Ground-state energy in 3 dimensions of matter with the Gaussian core exp(−r²)

Identical classical particles lie in 3 dimensions at mean density 1, with the pair energy v(r) = exp(−r²). Bound e₀, the infimum of the energy per particle e over all periodic configurations, with any cell and any number of particles in it.

Bounds are rounded outwards (lower ones down, upper ones up). Gaps come from the printed bounds.

Write v = s + w with s ≥ 0 and ŵ ≥ 0. This Gaussian has v̂(0) = π^(3/2) = 5.568, more than v(0) = 1, so take w = v and s = 0. Poisson summation gives
e = b + ½ Σ n s(r) + ½ Σ m ŵ(k),
where n is the mean number of partners at distance r, m ≥ 0 is the Bragg intensity at |k| > 0 (1 for each reciprocal vector of a lattice), and transforms use exp(−2πik·x). Both sums are nonnegative, as in Onsager's argument, so e₀ ≥ b = [ŵ(0) − w(0)]/2 ≈ (5.568327997 − 1)/2, which rounds down to 2.28416399.

Crystals, with the nonzero sum taken over all shells and its tail bounded:
crystal | first two r (n) | first two k (m) | ½ Σ m ŵ | e, at most
bcc | 1.091 (8), 1.26 (6) | 1.122 (12), 1.587 (6) | 0.0001329 | 2.2842969
fcc | 1.122 (12), 1.587 (6) | 1.091 (8), 1.26 (6) | 0.0001783 | 2.2843423
ideal hcp | 1.122 (12), 1.587 (6) | 1.029 (1.5), 1.091 (2) | 0.00020411 | 2.2843682
A15 | 1 (1.5), 1.118 (6) | 1 (1.5), 1.118 (6) | 0.0002955 | 2.2844595
simple cubic | 1 (6), 1.414 (12) | 1 (6), 1.414 (12) | 0.00086412 | 2.2850282
diamond | 0.866 (4), 1.414 (12) | 0.866 (4), 1.414 (12) | 0.00679242 | 2.2909565

The sums can't both be small. For any radial Schwartz function g, Σ n g(r) − Σ m ĝ(k) = ĝ(0) − g(0), so g ≤ s and ĝ ≥ −ŵ give Cohn and Kumar's bound e₀ ≥ b + [ĝ(0) − g(0)]/2. One shell, the same in r and k, satisfies this identity for every cubic in x = πr² times e⁻ˣ if 8x² − 42x + 35 = 0 and n = m = eˣ/((4/3)x − 1). The larger root is x = 4.211, so r = 1.1578 and n = 14.612. A cubic can thus gain at most (14.612/2)(0 + 1.0005×10⁻⁵), which rounds up to 7.31×10⁻⁵. With x = πr² and y = πk², the transform takes x, x², x³ times e⁻ˣ to 1.5 − y, 3.75 − 5y + y², 13.125 − 26.25y + 10.5y² − y³ times e⁻ʸ. So
g = (−0.00124 − 0.000447x + 0.000418x² − (5.76×10⁻⁵)x³) e⁻ˣ has
ĝ = (−0.001099 − 0.000131y − 0.0001868y² + (5.76×10⁻⁵)y³) e⁻ʸ.
Interval arithmetic proves both inequalities for this pair, which gains 7.05×10⁻⁵: e₀ ≥ 2.284234.

Optimized polynomials, verified in the same way. Gaps are relative to the correlation energy, 0.4999, by which the upper bound undercuts the 2.7842 of uncorrelated particles. The shells (uncertified) are the first with a weight over 0.001 in the relaxed optimum, the cheapest n, m ≥ 0 that obey Poisson's formula to that degree. No configuration need have them.
degree | r (n) | k (m) | lower bound | gap | seconds
3 | 1.158 (14.6) | 1.158 (14.6) | 2.2842370 | 0.012% | 0.05
7 | 1.144 (13.5), 1.918 (33.5) | 1.144 (13.5), 1.918 (33.5) | 2.2842573 | 0.0079% | 0.06
11 | 1.142 (13.4), 1.886 (27.8) | 1.142 (13.4), 1.886 (27.8) | 2.2842592 | 0.0075% | 0.08
19 | 1.142 (13.4), 1.871 (25) | 1.142 (13.4), 1.871 (25) | 2.2842599 | 0.0074% | 0.07
31 | 1.142 (13.4), 1.871 (24.9) | 1.142 (13.4), 1.871 (24.9) | 2.2842599 | 0.0074% | 0.2
So 2.2842599 ≤ e₀ ≤ 2.2842969.

On the bcc crystal, the slack n (s − g)/2 or m (ŵ + ĝ)/2 of the last g is shared as 16.6% at r = 1.091, 27.8% at r = 1.26, 2.3% at r = 1.782, 17.5% at k = 1.122, 32.8% at k = 1.587, 1.1% at k = 1.944 and 1.9% farther out.

With the g of degree 31, Σ n (s − g) is at most twice the gap of 3.70×10⁻⁵ in any configuration at least as good as the best crystal here. For r ≤ 0.9, s − g ≥ 6.3×10⁻⁵, so a particle averages at most 1.2 partners there, where an ideal gas has 3.1.